Quantum Max Cut on a 3-regular graph with 12 vertices and 18 edges

On 12 qubits, hᵢⱼ = (1 − SWAPᵢⱼ)/2 projects on a singlet. Bound the top eigenvalue λ of Σ hᵢⱼ over the 18 edges 1–2, 1–11, 1–12, 2–3, 2–4, 3–4, 3–6, 4–5, 5–6, 5–9, 6–7, 7–8, 7–10, 8–9, 8–12, 9–10, 10–11, 11–12.

Bounds are rounded outwards (lower ones down, upper ones up). Percentages come from the printed bounds, and the share of λ that the matching achieves is rounded down.

Any state's score bounds λ from below. A maximum cut, {1,4,6,8,10} | {2,3,5,7,9,11,12}, misses 2–3, 5–9, 11–12, and scores 15/2 as a product state. Singlets on the matching 1–2, 3–6, 4–5, 7–10, 8–9, 11–12 leave 1/4 on the other edges, and score 6 + 12/4 = 9.

From above, a star of d edges has Σh ≤ (d+1)/2, so the positive parts of 2⟨h⟩ − 1 form a fractional matching. Its dual, yᵢ + yⱼ ≥ 1 with y = 1/2 on every vertex, gives λ ≤ (18 + 6)/2 = 12.

Squares of Hermitian operators are nonnegative, and expand by h² = h and {hᵢⱼ, hᵢₖ} = (hᵢⱼ + hᵢₖ − hⱼₖ)/2. Images are under the 4 symmetries generated by (8 10)(11 12) and (3 4)(5 6)(7 9).
  (5 − 3(h₃,₆ + h₆,₇) − h₅,₆)² = 25 − 15(h₃,₆ + h₆,₇) − 6h₅,₆ − 1.5(h₃,₅ + h₅,₇) − 4.5h₃,₇, weight 4, 2 images
  (7 − 4(h₃,₆ + h₆,₇) − 2h₅,₆)² = 49 − 28(h₃,₆ + h₆,₇) − 16h₅,₆ − 4(h₃,₅ + h₅,₇) − 8h₃,₇, weight 3, 2 images
  (2 − (h₇,₈ + h₈,₉ + h₈,₁₂))² = 4 − 2(h₇,₈ + h₈,₉ + h₈,₁₂) − 0.5(h₇,₉ + h₇,₁₂ + h₉,₁₂), weight 72, 2 images
  (3 − 2(h₁,₁₁ + h₁,₁₂ + h₁₁,₁₂))² = 9 − 6(h₁,₁₁ + h₁,₁₂ + h₁₁,₁₂), weight 24
  (3 − 2(h₂,₃ + h₂,₄ + h₃,₄))² = 9 − 6(h₂,₃ + h₂,₄ + h₃,₄), weight 24
The weighted sum is ≥ 0, with constant 2×4×25 + 2×3×49 + 2×72×4 + 24×9 + 24×9 = 1502. Dropping non-edges, each coefficient of −h should reach 144:
  1–2: 0, short by 144
  1–11, 1–12: 24×6 = 144
  2–3, 2–4: 24×6 = 144
  3–4: 24×6 = 144
  3–6, 4–5: 4×15 + 3×28 = 144
  5–6: 2×4×6 + 2×3×16 = 144
  5–9, 6–7: 4×15 + 3×28 = 144
  7–8, 7–10, 8–9, 9–10: 72×2 = 144
  8–12, 10–11: 72×2 = 144
  11–12: 24×6 = 144
Since h ≤ 1, λ ≤ (1502 + 144)/144 < 11.4306.

Diagonalization certifies 10.26253 ≤ λ ≤ 10.26254. Measured from the lower end, the stars are 17% off and these squares 11%. At level k of a hierarchy, a semidefinite program finds the best sum of squares of degree-k polynomials in Paulis or swaps:
  Pauli level 1 (30 moments): λ ≤ 14.2263, 39% off
  swap level 1 (502 moments, 0.1 s): λ ≤ 10.7130, 4.4% off
  Pauli level 2 (502 moments, 0.2 s): λ ≤ 10.3793, 1.1% off
  swap level 1 plus products of two edges (1804 moments, 3 s): λ ≤ 10.26279, 0.0025% off

Uncertified ⟨h⟩ at swap level 1 (in brackets, the top eigenstate), for one edge of each symmetry class: 0.80 (0.96) on 1–2, 0.47 (0.26) on 1–11, 0.45 (0.33) on 2–3, 0.57 (0.64) on 3–4, 0.73 (0.79) on 3–6, 0.50 (0.63) on 5–6, 0.63 (0.39) on 5–9, 0.61 (0.71) on 7–8, 0.65 (0.34) on 8–12, 0.53 (0.96) on 11–12. The relaxation puts 12.003 on the 36 pairs within {2…10}, where a total spin ≥ 1/2 allows (9 − 1)(9 + 3)/8 = 12. That constraint alone gains almost nothing.

Total spin 6 scores 0. For each lower total spin S, the top eigenvalue, and its bound from swap level 1 with ⟨hS²⟩ = S(S+1)⟨h⟩ imposed:
  S = 5, irrep [11,1], dimension 12 − 1 = 11: 2.683; bound 2.880
  S = 4, irrep [10,2], dimension 66 − 12 = 54: 5.131; bound 5.594
  S = 3, irrep [9,3], dimension 220 − 66 = 154: 7.297; bound 7.799
  S = 2, irrep [8,4], dimension 495 − 220 = 275: 8.879; bound 9.364
  S = 1, irrep [7,5], dimension 792 − 495 = 297: 10.057; bound 10.390
  S = 0, irrep [6,6], dimension 924 − 792 = 132: 10.263; bound 10.676
Only S = 0 and 1 have bounds reaching λ.

By the printed squares alone, the matching achieves 9/11.4306 ≥ 78.7% of λ.